Handy–Bessis bounds for the well 0.25x⁶ − 0.25x

A particle on the whole line has H = p² + V, with V = 0.25x⁶ − 0.25x and ħ = 2m = 1. Bound the lowest level, E₀.

Bounds, including derived ones, are rounded outwards (lower ones down, upper ones up). Widths come from the printed numbers.

The lowest state has no node, so μₜ = ∫xᵗψ dx are the moments of a positive measure. For a test function h, (H − E)h = R with
  R = −h″ + (0.25x⁶ − 0.25x − E)h.
At E = E₀, ∫Rψ dx = 0. Taking h = xᵗ gives
  0.25μₜ₊₆ − 0.25μₜ₊₁ − Eμₜ − t(t − 1)μₜ₋₂ = 0
With μ₀ = 1, in terms of E, μ₁, μ₂, μ₃ and μ₄,
  μ₆ = 4E + μ₁
  μ₇ = 4Eμ₁ + μ₂
  μ₈ = 8 + 4Eμ₂ + μ₃
  μ₉ = 24μ₁ + 4Eμ₃ + μ₄

Their Hankel matrix must be positive. For instance,
  μ₄μ₆ − μ₅² = 4Eμ₄ + μ₁μ₄ − μ₅² ≥ 0
  μ₆μ₈ − μ₇² = 32E + 8μ₁ + 16E²μ₂ + 4Eμ₃ − 16E²μ₁² − 4Eμ₁μ₂ + μ₁μ₃ − μ₂² ≥ 0
Where that fails, some h has R > 0, which the integral above forbids at E₀. At E = 0.5,
  h = x⁴ − x³ − 10x² + 5x + 29
  h″ = 12x² − 6x − 20
  R = 0.25x¹⁰ − 0.25x⁹ − 2.5x⁸ + 1.25x⁷ + 7.25x⁶ − 0.25x⁵ − 0.25x⁴ + 3x³ − 8.25x² − 3.75x + 5.5
R is positive, with minimum 0.31 at x ≈ 0.798. As h > 0 too, the local energy E + R/h exceeds E, and E₀ > 0.5 (Barta).
At E = 1.1,
  h = x⁶ − 20x⁴ + 130x² − 250
  h″ = 30x⁴ − 240x² + 260
  R = 0.25x¹² − 5x¹⁰ + 32.5x⁸ − 0.25x⁷ − 63.6x⁶ + 5x⁵ − 8x⁴ − 32.5x³ + 97x² + 62.5x + 15
R is positive, with minimum 5.7 at x ≈ −0.289. Here h changes sign at x ≈ ±1.84. Kept only where h < 0, so that hR < 0, the test function is a trial state of energy below E, so E₀ < 1.1.
The table has the best bounds found as more moments are used, each with an exactly checked h. Diagonalization guides the search for E. The interval's width is relative to the first excitation energy, E₁ − E₀ ≈ 2.27.

moments up to | matrix size | E₀ | width | seconds
x⁶ | 4 | ≥ −0.2 | — | 0.02
x⁸ | 5 | ≥ −0.2 | — | 0.02
x¹⁰ | 6 | ≥ 0.57 | — | 0.02
x¹² | 7 | [0.69, 0.99] | 0.13 | 0.03
x¹⁴ | 8 | [0.69, 0.825] | 0.059 | 0.03
x¹⁶ | 9 | [0.768, 0.824] | 0.025 | 0.04
x²⁰ | 11 | [0.786, 0.7995] | 0.0059 | 0.06
x²⁴ | 13 | [0.79706, 0.7988] | 7.7×10⁻⁴ | 0.08
x²⁸ | 15 | [0.79741, 0.79760] | 8.4×10⁻⁵ | 0.1
x³² | 17 | [0.797495, 0.797526] | 1.4×10⁻⁵ | 0.1
x⁴⁰ | 21 | [0.79751951, 0.79752007] | 2.5×10⁻⁷ | 0.3

Any positive factor may multiply both the measure and the test function, which changes the recursion. With moments up to x¹⁴, and factors scaled to the diagonalized state's size:

factor | E₀ | width
exp(−0.2x²) | [0.755, 0.844] | 0.039
exp(−0.6x²) | [0.785, 0.87] | 0.037
exp(−1.5x²) | [0.776, 0.87] | 0.041
exp(−0.1x⁴) | [0.777, 0.87] | 0.041
exp(−0.3x⁴) | ≤ 0.827 | —
exp(−0.6x⁴) | ≤ 0.97 | —

With the factor exp(−0.6x²),
  R = −h″ + 2.4xh′ + (0.25x⁶ − 1.44x² − 0.25x + 1.2 − E)h
  0.25μₜ₊₆ − 1.44μₜ₊₂ − 0.25μₜ₊₁ + [1.2(2t + 1) − E]μₜ − t(t − 1)μₜ₋₂ = 0
At E = 0.78,
  h = x⁸ − 6.4x⁶ − 2x⁵ − 6x⁴ + 4x³ + 45x² + 27x + 217
  h′ = 8x⁷ − 38.4x⁵ − 10x⁴ − 24x³ + 12x² + 90x + 27
  h″ = 56x⁶ − 192x⁴ − 40x³ − 72x² + 24x + 90
  R = 0.25x¹⁴ − 1.6x¹² − 0.5x¹¹ − 2.94x¹⁰ + 0.75x⁹ + 40.086x⁸ + 11.23x⁷ − 87.458x⁶ − 29.1x⁵ + 66.08x⁴ + 20.35x³ − 12.33x² − 2.11x + 1.14
R is positive, with minimum 0.28 at x ≈ −0.463. Also h > 0, so E₀ > 0.78.
At E = 0.95,
  h = x⁴ − 1.8x² − 1.2x − 10
  h′ = 4x³ − 3.6x − 1.2
  h″ = 12x² − 3.6
  R = 0.25x¹⁰ − 0.45x⁸ − 0.3x⁷ − 3.94x⁶ − 0.25x⁵ + 12.442x⁴ + 2.178x³ − 6.39x² − 0.68x + 1.1
R is positive, with minimum 0.14 at x ≈ 0.504. Here h changes sign at x ≈ −1.95 and 2.13, so E₀ < 0.95.

moments up to | E₀ with this factor | width | seconds
x⁶ | ≥ −0.5 | — | 0.01
x⁸ | [0.56, 1.6] | 0.46 | 0.02
x¹⁰ | [0.58, 0.91] | 0.15 | 0.02
x¹² | [0.66, 0.87] | 0.093 | 0.04
x¹⁴ | [0.785, 0.87] | 0.037 | 0.04
x¹⁶ | [0.788, 0.813] | 0.011 | 0.04
x²⁰ | [0.7962, 0.7987] | 0.0011 | 0.06
x²⁴ | [0.79727, 0.79762] | 1.5×10⁻⁴ | 0.1
x²⁸ | [0.797512, 0.797563] | 2.2×10⁻⁵ | 0.2
x³² | [0.797514, 0.7975210] | 3.1×10⁻⁶ | 0.2
x⁴⁰ | [0.79751981, 0.79751989] | 3.5×10⁻⁸ | 0.4

Perturbation theory about the oscillator 1.44x², whose lowest state is exp(−0.6x²), multiplies that state by 1 + h₁ + h₂ + …, with
  h₁ = (2400x + 3787x² − 1250x⁴ − 400x⁶)/23040
Its partial sums, of the terms as rounded, compare with the best bounds on E₀ as follows.

order | energy term | sum | (sum − nearer bound)/(E₁ − E₀)
0 and 1 | 10037/11520 ≈ 0.8713 | 0.8713 | 0.033
2 | ≈ −0.2302 | 0.6411 | −0.069
3 | ≈ 1.3164 | 1.9575 | 0.51
4 | ≈ −15.0957 | −13.1382 | −6.1
5 | ≈ 268.3627 | 255.2245 | 110

Let E* be the lowest level for V = 0.25x⁶ − 0.125x. With test functions exp(−0.6x²) h,
  R = −h″ + 2.4xh′ + (0.25x⁶ − 1.44x² − 0.125x + 1.2 − E)h
  0.25μₜ₊₆ − 1.44μₜ₊₂ − 0.125μₜ₊₁ + [1.2(2t + 1) − E]μₜ − t(t − 1)μₜ₋₂ = 0
  μ₆ = −4.8 + 4E + 0.5μ₁ + 5.76μ₂
  μ₇ = −14.4μ₁ + 4Eμ₁ + 0.5μ₂ + 5.76μ₃
  μ₈ = 8 − 24μ₂ + 4Eμ₂ + 0.5μ₃ + 5.76μ₄
At E = 0.6,
  h = x⁶ − 40x⁴ + 1000x² + 300x + 3600
  h′ = 6x⁵ − 160x³ + 2000x + 300
  h″ = 30x⁴ − 480x² + 2000
  R = 0.25x¹² − 10x¹⁰ + 248.56x⁸ + 74.875x⁷ + 972.6x⁶ + 5x⁵ − 1878x⁴ − 557x³ + 658.5x² + 450x + 160
R is positive, with minimum 16 at x ≈ −0.801. Also h > 0, so E* > 0.6.
At E = 0.95,
  h = x⁴ − 2x² − 0.5x − 11
  h′ = 4x³ − 4x − 0.5
  h″ = 12x² − 4
  R = 0.25x¹⁰ − 0.5x⁸ − 0.125x⁷ − 4.19x⁶ − 0.125x⁵ + 12.73x⁴ + 0.97x³ − 6.1975x² + 0.05x + 1.25
R is positive, with minimum 0.23 at x ≈ −0.575. Here h changes sign at x ≈ −2.08 and 2.15, so E* < 0.95.
Moments up to x⁴⁰ put E* in [0.80649787, 0.80649794], and E* − E₀ in [0.00897798, 0.00897813].